Jaynes–Cummings–Hubbard model on the Cairo pentagonal lattice at filling 1

Each site of the infinite Cairo pentagonal lattice holds any number of photons a, and one two-level atom with lowering operator σ, so that n = a†a + σ†σ counts excitations. An A site (1/3 of all) has 4 AB bonds, and a B site has 2 AB bonds and 1 BB bond.
H = −Σ_AB K_ij − 2 Σ_BB K_ij + Σ u_i, with K_ij = a_i†a_j + h.c. and u = −30(a†σ + σ†a).
Bound e, the lowest energy per site at mean density ⟨n⟩ = 1.

Bounds and percentage ranges are rounded outwards (lower ends down, upper ends up). Gaps and other percentages come from the printed numbers.

Anderson's bound writes H as a sum of overlapping cluster Hamiltonians h, each at least its lowest level. A chemical potential handles the density: replacing u by v = u + 18n shifts e by 18. Each h conserves N = Σ n, so small N can be diagonalized (levels at or near the minimum are rounded down, to certified floors). For the tail of large N, h is bounded by a sum of one-site floors, since ±K_ij ≤ n_i + n_j, and a tangent to the lower polariton, −30√n, gives u ≥ −45/2 − 10n.
An AB bond, from A to B, has h = −K₁₂ + ¼v₁ + ¼v₂. For N = 0…4 the lowest levels are 0, −3.517, −6.3159, −6.263, −5.672. For whole n the floor is n − 5.625 ≥ n − 5.625 on A and n − 5.625 ≥ n − 5.625 on B, so h ≥ N − 11.25, which is at least −6.25 from N = 5 on.
A BB bond has h = −2K₁₂ + ½(v₁ + v₂). For N = 0…4 the lowest levels are 0, −7.033, −12.6317, −12.525, −11.344. For whole n the floor is 2n − 11.25 ≥ 2n − 11.25 on each end, so h ≥ 2N − 22.5, which is at least −12.5 from N = 5 on.
So e ≥ −18 + 4/3 × (−6.3159) + 1/3 × (−12.6317) ≥ −30.632.

For the star of bonds around an A site, let h be 0.74u + 16.52n at the centre, plus the mean of 0.22u + 6.44n − 1.92K over its 4 AB neighbours. For N = 0…7 the lowest levels are 0, −5.746, −5.917, −6.035, −6.094, −6.078, −5.502, −4.849, and none is below −4.136 from there to N = 27. For whole n the floor is 7.2n − 16.65 ≥ 0.57n − 16.65 on the centre and 0.58n − 1.2375 ≥ 0.57n − 1.2375 on each of 4 tips, so h ≥ 0.57N − 21.6, which is at least −5.64 from N = 28 on.
For the star of bonds around a B site, let h be 0.75u + 17.35n at the centre, plus the mean of 0.13u + 3.88n − 1.04K over its 2 AB neighbours, plus 0.14u + 3.71n − K for its BB neighbour. For N = 0…7 the lowest levels are 0, −5.262, −5.884, −5.982, −5.9918, −5.129, −4.159, −3.097, and none is below −1.967 from there to N = 22. For whole n the floor is 7.81n − 16.875 ≥ 0.765n − 16.875 on the centre, 0.77n − 1.4625 ≥ 0.765n − 1.4625 on each of 2 tips and 1.31n − 3.15 ≥ 0.765n − 3.15 on one tip, so h ≥ 0.765N − 22.95, which is at least −5.355 from N = 23 on.
The stars add up to H with u replaced by u + 24.28n, so e ≥ −24.28 + 1/3 × (−6.094) + 2/3 × (−5.9918) ≥ −30.306.

Trial states bound e from above. The best Gutzwiller product of one-site states that was found has n = 1. On-site energy −30 and hopping 0 give e ≤ −30.000. Products of clusters of 2 and 1 sites, holding all the BB bonds, give −30.109. Those of 3 sites, holding 1/4 of the AB bonds and all the BB bonds, give −30.138. A pair gas starts from n = 1 everywhere, each site in its lowest state, with energy −30. Exciting a bond to the normalized first-order correction to its two sites costs Δ = 300/17, with matrix element τ = 1.213 and 2.425 on AB and BB bonds. Let ψ be the square root of a distribution that excites disjoint bonds with weight y² each, y = 0.066 and 0.13. As ψ ≥ 0 and no off-diagonal element of H is positive, other hops can be dropped, and a bond that is excited with probability w adds at most w(Δ − 2τ/y). The monomer–dimer recursion gives w ≥ 0.004194 and 0.01634. With 4/3 and 1/3 bonds per site that adds at most −0.213, so e ≤ −30.213.

In the table, a cluster's bonds first have equal weights within a class, each with its share of its ends. Then each u, n and bond gets its own weight. The chemical potential is optimized for every entry. Sectors up to the listed N (lower for a row's smaller clusters) are certified one by one, on symmetric states, which hold the lowest level by Perron–Frobenius. An asterisk means that the tail's floor is reached, so a higher N could do better. Gaps from the reweighted bounds to −30.213 are relative to T = 0.409, the size of the retained hopping energy in the pair gas.
clusters | sites | N ≤ | states in the largest sector | e ≥ (equal) | e ≥ (reweighted) | gap | seconds
bonds | 2, 2 | 18 | 72 | −30.632 | −30.632 | 102% | 0.2
pairs of adjacent bonds of one class + BB bonds | 3, 3, 2 | 16 | 529 | −30.513 | −30.483 | 66% | 2
stars | 5, 4 | 26 | 31857 | −30.351 | −30.301* | 22% | 20
pentagons | 5 | 16 | 44674 | −30.357 | −30.347* | 33% | 9

For the stars, leaving the weights of n, of u or of the bonds unoptimized gives −30.335, −30.350 or −30.314. With all weights free, also making equivalent sites agree on every P(n) up to n = 4 gives −30.297. Thus −30.297 ≤ e ≤ −30.213, and the Gutzwiller bound is too high by 52% to 73% of T.

With the hopping scaled by s, using reweighted pairs of adjacent bonds of one class + BB bonds:
s | e ≥ | Gutzwiller e ≤
1/4 | −30.029 | −30.000
1/2 | −30.117 (limited by the tail) | −30.000
3/4 | −30.268 | −30.000
5/4 | −30.762 | −30.005
3/2 | −31.100 | −30.157
2 | −31.930 | −30.849
As e is concave in s, the true hopping energy at s = 1 is at least (−31.93 + 30.213)/1 = −1.717 and at most (−30.213 + 30.029)/0.75 < −0.245.